Testing a bound from the variance for a quadratic-plus-sextic potential in four dimensions

(a) A particle in four dimensions has H = −∇² + V with V = 2r⁶ − 9r² (ħ²/2m = 1). E₀ is its lowest energy. The ground state has no node, so work among radial states. Here ∇²ψ = ψ″ + 3ψ′/r, with weight r³. The state ψ = (1 − r²)φ with φ = e^(−3r²/2) has mean energy η and variance σ². Let C = η − σ. Prove or refute the claim E₀ ≥ C.
(b) A particle in four dimensions has H = −∇² + V with V = 2r⁶ − 9r² (ħ²/2m = 1). E₀ is its lowest energy with angular momentum ℓ = 1. Writing ψ = rYf(r), with Y a spherical harmonic, makes f a radial function in 6 dimensions, with ∇²f = f″ + 5f′/r and weight r⁵. The state f = (1 − r²/2)φ with φ = e^(−3r²/2) has mean energy η and variance σ². Let C = η − σ²/12, which is Temple's formula with the gap above φ in the harmonic problem whose lowest state is φ. Prove or refute the claim E₀ ≥ C.

Bounds are rounded outwards (lower ones down, upper ones up), and in the proof C is rounded towards E₀. Percentages come from the rounded numbers as printed.

(a) For ψ = (1 − r²)φ with φ = e^(−3r²/2), (H − 13)ψ = (−2r⁸ + 2r⁶ + 18r⁴ − 29r² + 7)φ. Averaging over the normalized φ², ⟨rⁿ⁺²⟩/⟨rⁿ⟩ = (n + 4)/6, so ⟨r²⟩ = 2/3, ⟨r⁴⟩ = 2/3, ⟨r⁶⟩ = 8/9, ⟨r⁸⟩ = 40/27, ⟨r¹⁰⟩ = 80/27, ⟨r¹²⟩ = 560/81, ⟨r¹⁴⟩ = 4480/243 and ⟨r¹⁶⟩ = 4480/81. Then
  ‖ψ‖² = ⟨r⁴ − 2r² + 1⟩ = 2/3 − 4/3 + 1 = 1/3
  (ψ, (H − 13)ψ) = ⟨2r¹⁰ − 4r⁸ − 16r⁶ + 47r⁴ − 36r² + 7⟩ = 160/27 − 160/27 − 128/9 + 94/3 − 24 + 7 = 1/9
  ‖(H − 13)ψ‖² = ⟨4r¹⁶ − 8r¹⁴ − 68r¹² + 188r¹⁰ + 180r⁸ − 1016r⁶ + 1093r⁴ − 406r² + 49⟩ = 17920/81 − 35840/243 − 38080/81 + 15040/27 + 800/3 − 8128/9 + 2186/3 − 812/3 + 49 = 7585/243
so η = 13 + (1/9)/(1/3) = 40/3 and σ² = (7585/243)/(1/3) − (1/3)² = 7576/81. So C = 40/3 − √(7576/81) = 40/3 − 2√1894/9 > 3.66. Some point of the spectrum lies within σ of η, but it need not be the lowest.

The state ψ = e^(−ar²/2) has ⟨rⁿ⁺²⟩/⟨rⁿ⟩ = (n + 4)/(2a), and kinetic energy 2a. So ⟨H⟩ = 2a + 48/a³ − 18/a, which has a minimum near a = 2.26, and a = 2 gives E₀ ≤ 4 + 6 − 9 = 1. That is less than C, so the claim is false.

A valid lower bound. For real W(r), integrating ‖ψ′ + Wψ‖² by parts gives H = A†A + U, with A = d/dr + W and U = V + div W − W², where div W = W′ + 3W/r (it is enough to treat ψ that vanish near r = 0). As A†A ≥ 0, E₀ ≥ inf U, and a number lies under U if the difference can be written with no negative term. With W = ar³, U = (2 − a²)r⁶ + (6a − 9)r², and inf U is largest near a = 1.37. For W = 11r³/8,
  div W = 33r²/4 and W² = 121r⁶/64
  U = 7r⁶/64 − 3r²/4
  U + 189/250 = 7r⁶/64 − 3r²/4 + 189/250 = (r² − 3/2)²(7r²/64 + 43/512) + (125/512)(r² − 381/250)² ≥ 0
so E₀ ≥ −189/250 > −0.76.

So −0.76 ≤ E₀ ≤ 1.00, a gap of 26% of the zero-point energy (6.80). Numerically (uncertified) E₀ ≈ −0.549. On the same scale the lower bound misses it by 3.1%, and the upper by 23%. C ≈ 3.662 lies above the numerical E₀ by 62% of that scale. The next level in this sector is near 12.3, against η ≈ 13.3.

(b) For f = (1 − r²/2)φ with φ = e^(−3r²/2), (H − 11)f = (−r⁸ + 2r⁶ + 9r⁴ − 55r²/2 + 13)φ. Averaging over the normalized φ², ⟨rⁿ⁺²⟩/⟨rⁿ⟩ = (n + 6)/6, so ⟨r²⟩ = 1, ⟨r⁴⟩ = 4/3, ⟨r⁶⟩ = 20/9, ⟨r⁸⟩ = 40/9, ⟨r¹⁰⟩ = 280/27, ⟨r¹²⟩ = 2240/81, ⟨r¹⁴⟩ = 2240/27 and ⟨r¹⁶⟩ = 22400/81. Then
  ‖f‖² = ⟨r⁴/4 − r² + 1⟩ = 1/3 − 1 + 1 = 1/3
  (f, (H − 11)f) = ⟨r¹⁰/2 − 2r⁸ − 5r⁶/2 + 91r⁴/4 − 34r² + 13⟩ = 140/27 − 80/9 − 50/9 + 91/3 − 34 + 13 = 2/27
  ‖(H − 11)f‖² = ⟨r¹⁶ − 4r¹⁴ − 14r¹² + 91r¹⁰ − 55r⁸ − 443r⁶ + 3961r⁴/4 − 715r² + 169⟩ = 22400/81 − 8960/27 − 31360/81 + 25480/27 − 2200/9 − 8860/9 + 3961/3 − 715 + 169 = 3781/81
so η = 11 + (2/27)/(1/3) = 101/9 and σ² = (3781/81)/(1/3) − (2/9)² = 11339/81. So C = 101/9 − (11339/81)/12 = −431/972 < −0.44. Temple's inequality would need a proof that the rest of the spectrum in this sector lies above 101/9 + 12 = 209/9.

For real W(r), integrating ‖f′ + Wf‖² by parts gives H = A†A + U, with A = d/dr + W and U = V + div W − W², where div W = W′ + 5W/r (it is enough to treat f that vanish near r = 0). With W = ar², U = 2r⁶ − a²r⁴ − 9r² + 7ar, and inf U is largest near a = 2.25. For W = 2r²,
  div W = 14r and W² = 4r⁴
  U = 2r⁶ − 4r⁴ − 9r² + 14r
  U = r(r − 4/3)²(2r³ + 16r²/3 + 20r/3 + 63/8) + 91r³/216 + 4r²/27 ≥ 0
so E₀ ≥ 0. That exceeds C, so the claim is true here.

Upper bound. The mean energy of any trial state is at least E₀. The state f = e^(−ar²/2) has ⟨rⁿ⁺²⟩/⟨rⁿ⟩ = (n + 6)/(2a), and kinetic energy 3a. So ⟨H⟩ = 3a + 120/a³ − 27/a, which has a minimum near a = 2.71, and a = 3 gives E₀ ≤ 9 + 40/9 − 9 = 40/9 < 4.45.

A more flexible state does better. Take f = (1 + 8r²)φ with φ = e^(−2r²), so that f′/φ = 12r − 32r³. Averaging over the normalized φ², ⟨rⁿ⁺²⟩/⟨rⁿ⟩ = (n + 6)/8, so ⟨r²⟩ = 3/4, ⟨r⁴⟩ = 3/4, ⟨r⁶⟩ = 15/16, ⟨r⁸⟩ = 45/32 and ⟨r¹⁰⟩ = 315/128. Then
  norm = ⟨64r⁴ + 16r² + 1⟩ = 48 + 12 + 1 = 61
  kinetic = ⟨1024r⁶ − 768r⁴ + 144r²⟩ = 960 − 576 + 108 = 492
  potential = ⟨128r¹⁰ + 32r⁸ − 574r⁶ − 144r⁴ − 9r²⟩ = 315 + 45 − 4305/8 − 108 − 27/4 = −2343/8
and E₀ ≤ (492 − 2343/8)/61 = 1593/488 < 3.27.

So 0.00 ≤ E₀ ≤ 3.27, a gap of 32% of the height above the bottom of the well (10.3). Numerically (uncertified) E₀ ≈ 3.000. On the same scale the lower bound misses it by 29%, and the upper bounds 4.45 and 3.27 by 14% and 2.6%. C ≈ −0.443 lies below the numerical E₀ by 33% of that scale. The next level in this sector is near 18.7, against η ≈ 11.2.